Two-orbital bosons with pair exchange on the two-sublattice honeycomb lattice at filling 1/2

Each site of the infinite two-sublattice honeycomb lattice (every bond joins an A to a B) holds any number of bosons a and b, with n = n_a + n_b. An A site (1/2 of all) has 3 neighbours, and a B site has 3 neighbours.
H = −Σ_⟨ij⟩ K_ij + Σ u_i, with K_ij = a_i†a_j + b_i†b_j + h.c. and u = (11/2)n(n − 1) − ½(a†² + b†²)(a² + b²), to which B sites add 3n.
Bound e, the lowest energy per site at mean density ⟨n⟩ = 1/2.

Bounds and percentage ranges are rounded outwards (lower ends down, upper ends up). Gaps and other percentages come from the printed numbers.

Anderson's bound writes H as a sum of overlapping cluster Hamiltonians h, each at least its lowest level. Single bonds need no chemical potential here. Each h conserves N = Σ n, so small N can be diagonalized (levels at or near the minimum are rounded down, to certified floors). For the tail of large N, h is bounded by a sum of one-site floors, since ±K_ij ≤ n_i + n_j, and (a†² + b†²)(a² + b²) ≤ n² gives u ≥ −(11/2)n + 5n² before the shift on B.
A bond, from A to B, has h = −K₁₂ + (1/3)u₁ + (1/3)u₂. For N = 0…2 the lowest levels are 0, −0.6181, −0.051. For whole n the floor is (5/3)n² − (17/6)n ≥ 3n − 5 on A and (5/3)n² − (11/6)n ≥ 3n − 19/6 on B, so h ≥ 3N − 49/6, which is at least 0.8333 from N = 3 on. So e ≥ 3/2 × (−0.6181) ≥ −0.928.

For the star of bonds around a B site, let h be u − 0.11n at the centre, plus the mean of u − 0.11n − 3K over its 3 neighbours. For N = 0…5 the lowest levels are 0, −0.841, −1.288, −1.2878, −0.142, 2.115. For whole n the floor is 5n² − 5.61n ≥ 2n − 2.61 on the centre and (5/3)n² − 2.87n ≥ 2n − 961/300 on each of 3 tips, so h ≥ 2N − 12.22, which is at least −0.22 from N = 6 on. The stars add up to H with u replaced by u − 0.11n, so e ≥ 0.055 + 1/2 × (−1.288) ≥ −0.589.

Trial states bound e from above. The best Gutzwiller product of one-site states that was found has probabilities P(0), P(1), … ≈ 0.327, 0.645, 0.028, <0.001, … with a condensate amplitude of 0.65 on A, and 0.711, 0.280, 0.009, <0.001, … with a condensate amplitude of 0.52 on B. From its unrounded amplitudes, on-site energy 0.633 and hopping −1.014 give e ≤ −0.381. Products of clusters of 2 sites, holding 1/3 of the bonds, give −0.407. Those of 3 sites, holding 4/9 of the bonds, give −0.417.

In the table, a cluster's bonds first have equal weights within a class, each with its share of its ends. Then each u, n and bond gets its own weight. The chemical potential is optimized for every entry. Sectors up to the listed N are certified one by one, on symmetric states, which hold the lowest level by Perron–Frobenius. A double star is a bond and every bond that touches it. Gaps from the reweighted bounds to −0.417 are relative to T = 1.01, the size of the hopping energy in the cluster product.
clusters | sites | N ≤ | states in the largest sector | e ≥ (equal) | e ≥ (reweighted) | gap | seconds
bonds | 2 | 18 | 1330 | −0.928 | −0.928 | 51% | 0.2
pairs of adjacent bonds | 3, 3 | 5 | 136 | −0.735 | −0.672 | 25% | 0.2
stars | 4, 4 | 6 | 386 | −0.613 | −0.589 | 17% | 0.5
double stars | 6 | 9 | 53040 | −0.601 | −0.574 | 16% | 19
hexagons | 6 | 9 | 28900 | −0.621 | −0.621 | 20% | 4

Once averaged over the lattice's symmetries, a state has the same ⟨n⟩, ⟨u⟩ and ⟨K⟩ throughout each class, and reweighting exploits that. The optimum of the equally weighted double stars has these uncertified averages:
part | averages | its best share of the class's u or K
α: 1 B site of degree 3 | ⟨n⟩ = 0.29, ⟨u⟩ = 0.94 | 0.86
β: 1 A site of degree 3 | ⟨n⟩ = 0.71, ⟨u⟩ = 0.12 | 0.57
γ: 2 B sites of degree 1 | ⟨n⟩ = 0.20, ⟨u⟩ = 0.61 | 0.14
δ: 2 A sites of degree 1 | ⟨n⟩ = 0.80, ⟨u⟩ = 0.16 | 0.43
1 bond α–β | ⟨K⟩ = 0.62 | 0.34
2 bonds β–γ | ⟨K⟩ = 0.69 | 0.19
2 bonds α–δ | ⟨K⟩ = 0.79 | 0.47
After reweighting, ⟨u⟩ = 0.87 on B sites, ⟨u⟩ = 0.17 on A sites and ⟨K⟩ = 0.73 on bonds. Leaving the weights of n, of u or of the bonds unoptimized gives −0.574, −0.577 or −0.590. With all weights free, also making equivalent sites agree on every P(n) up to n = 4 adds nothing visible. At the reweighted optimum (−0.574) the 6-site cluster has N = 3. Thus −0.574 ≤ e ≤ −0.417, and the Gutzwiller bound is too high by 3.5% to 20% of T.

With the hopping scaled by s, using reweighted stars:
s | e ≥ | Gutzwiller e ≤
1/4 | −0.033 | 0.001
1/2 | −0.138 | −0.009
3/4 | −0.329 | −0.152
5/4 | −0.892 | −0.652
3/2 | −1.217 | −0.948
2 | −1.903 | −1.584
As e is concave in s, the true hopping energy at s = 1 is at least (−1.903 + 0.417)/1 = −1.486 and at most (−0.417 + 0.138)/0.5 = −0.558.